A particle in a heptomino

· · A B
C D E ·
F G · ·

A to G are unit squares. Bound the lowest eigenvalue λ of the continuum −∇² in the lettered region, with ψ = 0 on its walls. Is the five-point finite-difference eigenvalue a bound here?

Bounds are rounded outwards (lower ones down, upper ones up). Gaps and percentages come from the printed bounds.

Enlarging the region lowers λ, so the enclosing 4×3 box gives λ ≥ π²(1/16 + 1/9) ≥ 1.713. Rounding it into a disc of the same area 7 also lowers it (Faber–Krahn), so λ ≥ 2.4048²π/7 ≥ 2.595. Along a wall-to-wall chord of length ℓ, the kinetic energy is at least π²/ℓ² per unit probability. Summed over the axis-parallel chords through a point, 1/ℓ² is 1/9 + 1/4 = 13/36 in C, D and E; 1/4 + 1/4 = 1/2 in A, F and G; 1/4 + 1 = 5/4 in B. So λ ≥ 13π²/36 ≥ 3.564.

The inscribed 2×2 rectangle CDFG gives λ ≤ π²/2 ≤ 4.935. A better trial state mixes the normalized ground states of two rectangles, each extended by zero: u₁ on CDFG (2×2, level 4.935) and u₂ on CDE (3×1, level 10.97). Where they overlap, (∫uᵢuⱼ, ∫∇uᵢ·∇uⱼ) is (0.486, 1.74) for u₁u₂. These are rounded to the safe side, and ψ = 10u₁ + u₂ has ∫ψ² ≥ 110.72 and ∫|∇ψ|² ≤ 539.27, so λ ≤ 4.871.

Hersch's method gives each shared edge its own number p, and adds p∫ψ² over that edge to the energy on one side and −p∫ψ² on the other, which changes nothing in total. Each square then separates into intervals with these Robin coefficients at their ends (∞ at walls), and λ is at least the lowest square's level. The table gives each interval's two coefficients and its ground state, with rounded constants and coordinates measured within the square, and adds up the exact levels, each rounded down.

square | x ends: ground state | y ends: ground state | level ≥
A | (∞, 2.3): sin(2.35x) | (−1.3, ∞): sinh(0.978(1−y)) | 5.50 − 0.96 = 4.54
B | (−2.3, ∞): sinh(2.25(1−x)) | (∞, ∞): sin(πy) | −5.06 + 9.86 = 4.80
C | (∞, −0.2): sin(1.43x) | (−0.1, ∞): sin(1.50(1−y)) | 2.05 + 2.26 = 4.31
D | (0.2, 1): cos(0.990x − 0.20) | (0.5, ∞): sin(1.84(1−y)) | 0.97 + 3.37 = 4.34
E | (−1, ∞): (1−x) | (∞, 1.3): sin(2.12y) | 4.49
F | (∞, −0.3): sin(1.35x) | (∞, 0.1): sin(1.63y) | 1.82 + 2.66 = 4.48
G | (0.3, ∞): sin(1.74(1−x)) | (∞, −0.5): sin(1.17y) | 3.03 + 1.35 = 4.38

Hence λ ≥ 4.31, set by C. Subdividing tightens this. Each row below uses the optimal p on its grid for the lower bound, and Rayleigh–Ritz with piecewise biquadratic functions for the upper one. Graded parts grow as 1:3:5:… from both ends.

parts per side | numbers p | functions | lower | upper | gap/upper | time
1 | 7 | 15 | 4.39 | 4.75 | 7.6% | 5 ms
2 equal | 42 | 85 | 4.56 | 4.70 | 3.0% | 8 ms
4 equal | 196 | 393 | 4.627 | 4.685 | 1.2% | 20 ms
8 equal | 840 | 1681 | 4.656 | 4.681 | 0.53% | 50 ms
8 graded | 840 | 1681 | 4.666 | 4.679 | 0.28% | 60 ms
16 graded | 3472 | 6945 | 4.6745 | 4.6780 | 0.075% | 0.2 s

The certificate's 4.31 closes 67% of the gap between the chords' 3.564 and the upper bound 4.6780.

On a box, the five-point Laplacian always underestimates λ. On this region it gives, in floating point:

spacing | inner points | eigenvalue | verdict
1/2 | 15 | 4.5659 | too low
1/3 | 43 | 4.6539 | too low
1/4 | 85 | 4.6771 | inside the enclosure
1/6 | 211 | 4.6873 | too high
1/8 | 393 | 4.6879 | too high
1/12 | 925 | 4.6861 | too high
1/16 | 1681 | 4.6843 | too high
1/24 | 3865 | 4.6822 | too high

It errs on both sides, so it is no bound of either kind.